Is there a gap in a qubit chain with the move 1011 ↔ 1101?

Each site of an infinite chain has the states |0⟩, |1⟩, and H = Σhᵢ, where hᵢ acts on 4 consecutive sites as P₁, the projector on
P₁: 3|1011⟩ − |1101⟩
Bound Δ, the infimum of the positive spectrum over all finite defects and domain walls between zero-energy states.

All bounds are rounded outwards (lower ones down, upper ones up). The percentage width comes from the printed bounds, as does the percentage after “at least”, which is rounded down.

The moves conserve the count N(1). Up to period 3, the repeating patterns on which no term acts are 0, 1, 01 and 001.

Upper bounds. H maps a finite defect in such patterns only to other shapes and positions of it, and any positive level among these is at least Δ (z is the Bloch phase per step, tried at ±1). A search of hundreds of defects for low levels gave these examples:
- …000 1011 000… and …000 1101 000… form a closed class, which stays in place. On it 10H = [[9,−3], [−3,1]]. Here there is 1 zero mode, and the next level is 1.
- …000 10111 000…, …000 11011 000… and …000 11101 000… form a closed class, which stays in place. On it 10H = [[9,−3,0], [−3,10,−3], [0,−3,1]]. Here there is 1 zero mode, and the next level is 7/10.
- …111 0 111… only hops, in steps of 1. On it 10H = 10 − 3z − 3z⁻¹. At z = 1 this is 2/5.

On 5 sites, h₁+h₂ splits the strings on which it acts into connected classes:
01011 01101 (and 1 more with this spectrum): [[9,−3], [−3,1]]/10, eigenvalues 0, 1
10111 11011 11101: [[9,−3,0], [−3,10,−3], [0,−3,1]]/10, eigenvalues 0, 7/10, 13/10

On 7 sites, h₁+h₂+h₃+h₄ has these classes:
0001011 0001101 (and 5 more with this spectrum): [[9,−3], [−3,1]]/10, eigenvalues 0, 1
0010111 0011011 0011101 (and 4 more with this spectrum): [[9,−3,0], [−3,10,−3], [0,−3,1]]/10, eigenvalues 0, 7/10, 13/10
0101111 0110111 0111011 0111101 (and 1 more with this spectrum): [[9,−3,0,0], [−3,10,−3,0], [0,−3,10,−3], [0,0,−3,1]]/10, characteristic polynomial x(x − 1)(50x² − 100x + 41), eigenvalues 0, (10 − 3√2)/10, 1, (10 + 3√2)/10
1010111 1011011 1011101 1101011 1101101 1110101: [[9,−3,0,0,0,0], [−3,19,−3,−3,0,0], [0,−3,10,0,−3,0], [0,−3,0,10,−3,0], [0,0,−3,−3,11,−3], [0,0,0,0,−3,1]]/10, characteristic polynomial x(x − 1)(50x² − 100x + 41)(50x² − 150x + 91), eigenvalues 0, (10 − 3√2)/10, (15 − √43)/10, 1, (10 + 3√2)/10, …
1011111 1101111 1110111 1111011 1111101: [[9,−3,0,0,0], [−3,10,−3,0,0], [0,−3,10,−3,0], [0,0,−3,10,−3], [0,0,0,−3,1]]/10, characteristic polynomial x(100x² − 170x + 61)(100x² − 230x + 121), eigenvalues 0, (17 − 3√5)/20, (23 − 3√5)/20, (17 + 3√5)/20, (23 + 3√5)/20

A short certificate, checked exactly, is M = 0.2{h₁,h₂} + 0.45{h₂,h₃} + 0.35{h₃,h₄} + 0.52{h₁,h₃} + 0.48{h₂,h₄} + {h₁,h₄} + 0.12h₁ + 0.18h₂ + 0.21h₃ + 0.14h₄ ≥ 0, with h² = h. The anticommutators have total weight 1 at each distance up to 3, as in H², and farther terms commute and have products ≥ 0. So the translates of M add up to at most H² − 0.35H, and Δ ≥ 0.35.

Lower bounds. Let εₘ be the least nonzero level of m consecutive terms with open ends. Terms more than 3 apart commute, so their products are ≥ 0, and ‖h‖ ≤ 1. Squaring the block and adding its translates, as Knabe did, then gives Δ ≥ (mεₘ − 3²)/(m − 3), which no length below makes positive. More flexibly, a semidefinite program makes Σᵢⱼhᵢhⱼ/(m − |i − j|) − γΣhᵢ/m + Y⊗1 − 1⊗Y ≥ 0 on the block, where Y acts on the excited states of m − 1 terms, within each class of strings that they connect. Over all translates Y cancels and only distant products are missing, so H² ≥ γH and Δ ≥ γ.
m | largest matrix | εₘ ≥ | in the class of | unknowns in Y | γ | seconds
4 | 6 | 0.5145 | 1011111 | 18 | 0.399999 | 0.06
5 | 10 | 0.4803 | 10111111 | – | not run | 0.03
6 | 15 | 0.4594 | 101111111 | – | not run | 0.02
7 | 21 | 0.4456 | 1011111111 | – | not run | 0.05
8 | 35 | 0.4361 | 10111111111 | – | not run | 0.1
9 | 56 | 0.4293 | 101111111111 | – | not run | 0.2

What mattered at m = 4. Each version of that inequality is limited by a worst block state (uncertified), whose products at distance 0, 1, … add up to about the best γ, in units of its energy. With Y = 0 it has 17, 46, 4, 33% of its energy on successive terms, whereas Y forces equal shares.
version | products by distance | γ
Y = 0 | 1.000, −0.242, −0.474, ≈0 | 0.283
full | 1.000, −0.268, −0.332, ≈0 | 0.399999

So 0.399999 ≤ Δ ≤ 2/5, a width of under 0.001% of the upper bound. The level ε₉ exceeds Δ by at least 7.3%.